An acceptor in a cubic valence band

The Luttinger parameters are γ₁ = 1, γ₂ = 0.05 and γ₃ = 0.2. With spin-3/2 matrices J, in effective atomic units, H = 0.5625p² − 0.05Σ_a p_a²J_a² − 0.2Σ_(a<b) p_ap_b(J_aJ_b + J_bJ_a) − 1/r. Enclose E, the lowest level with F_z = L_z + J_z ≡ 3/2 mod 4 and odd parity, in the 3D continuum.

Bounds, including intermediate ones, are rounded outwards (lower ones down, upper ones up); even an exact value may get a small safety margin. Gaps and percentages come from the printed numbers.

The bands' inverse masses are 0.9 and 1.1 along [001], and 0.6 and 1.4 along [111]. The kinetic energy is ½p·Gp for a 12×12 matrix G, whose symmetric choice has eigenvalues 0.3838 (×4), 1.016 (×4), 1.5 (×2) and 1.7 (×2). The momenta commute, so −0.25iε_abc J_c + 0.2iε_abc J_c³ can be added to G_ab for free, which makes them 0.6 (×8), 1.5 (×2) and 2.1 (×2).

The kinetic energy is at least 0.2995p², and the sector's lowest Coulomb level has n = 2, so E ≥ −1/(2·0.599·2²) ≥ −0.2087. From above, the trial function r e^(−λr) with nℓ, m, spin = 2p, 0, 3/2 has ⟨H⟩ = 0.48λ² − 0.5λ, and λ = 0.52 gives E ≤ −0.1302.

To prove E ≥ ε, show that H − ε has no negative eigenvalue. For a share t of the kinetic energy, write H − ε = [t(p² + λ²)/2 − 1/r] + W. The bracket is diagonal in the Sturmians, which are Coulomb functions with the common exponent λ and ⟨1/r⟩ = 1. Its entries are tλn − 1, with n = radial nodes + ℓ + 1, so only the first few are negative. W is a sum of squares ‖Xψ‖². Projecting each Xψ on a few Sturmians can only lower it, and leaves a finite matrix (Bazley–Fox).

Now every square is projected on n ≤ N + 1 and ℓ ≤ max ℓ + 1. The upper bound is Rayleigh–Ritz's on n ≤ N, with its own λ, and both are checked in interval arithmetic.
N | max ℓ | functions | λ | t | lower | upper | gap/binding | seconds, given λ
2 | 1 | 3 | 0.8 | 0.56 | −0.1803 | −0.1658 | 0.083 | 0.1
3 | 2 | 6 | 0.75 | 0.59 | −0.1779 | −0.1658 | 0.069 | 0.1
4 | 3 | 16 | 1 | 0.35 | −0.17518 | −0.17385 | 0.0076 | 0.2
6 | 5 | 47 | 1.2 | 0.24 | −0.174598 | −0.174473 | 7.2e-4 | 0.2
8 | 6 | 89 | 1.2 | 0.24 | −0.174535 | −0.174496 | 2.2e-4 | 0.2
11 | 7 | 212 | 1.5 | 0.15 | −0.1745122 | −0.17450686 | 3.1e-5 | 0.4
15 | 8 | 356 | 1.5 | 0.15 | −0.17450855 | −0.17450753 | 5.8e-6 | 0.8
19 | 9 | 690 | 2 | 0.087 | −0.17450787 | −0.17450773 | 8.0e-7 | 3
The binding energy obeys 0.17450773 ≤ −E ≤ 0.17450787, and relative gaps use its lower end. The earlier lower bound falls short of the best upper one by 20% (G's least eigenvalue).

At N = 11 and ε = −0.1745122, W = ½p·(G − 0.15)p + 0.0057622.

Keeping only the lowest angular momenta, at N = 11 and the same λ, with t searched afresh:
max ℓ | its weight in ψ at N = 19 (uncertified) | lower | upper
1 | 0.9743 | −0.1823 | −0.1658
3 | 0.0251 | −0.17469 | −0.17427
5 | 5.3e-4 | −0.1745161 | −0.1745008

The best Ritz function's moments (uncertified), with the first trial's in brackets, are ⟨1/r⟩ ≈ 0.349 (0.260), ⟨r⟩ ≈ 3.60 (4.81), ⟨p²⟩ ≈ 0.503 (0.270), ⟨J_z⟩ ≈ 0.755 (1.50) and ⟨J_z²⟩ ≈ 1.27 (2.25).

Other levels, bounded the same way:
sector | level | lower | upper | level − E ≥ | ≤
F_z ≡ 3/2 mod 4, even | 1 | −0.55088 | −0.55064 | −0.37638 | −0.37613
F_z ≡ 1/2 mod 4, even | 1 | −0.55088 | −0.55064 | −0.37638 | −0.37613
F_z ≡ 1/2 mod 4, odd | 1 | −0.17452 | −0.17450 | −0.00002 | 0.00001

Varying a factor on γ₂ and γ₃:
factor | binding at least | at most
0.3 | 0.13552 | 0.13553
0.6 | 0.14917 | 0.14918
0.9 | 0.16718 | 0.16720
1 | 0.17450 | 0.17451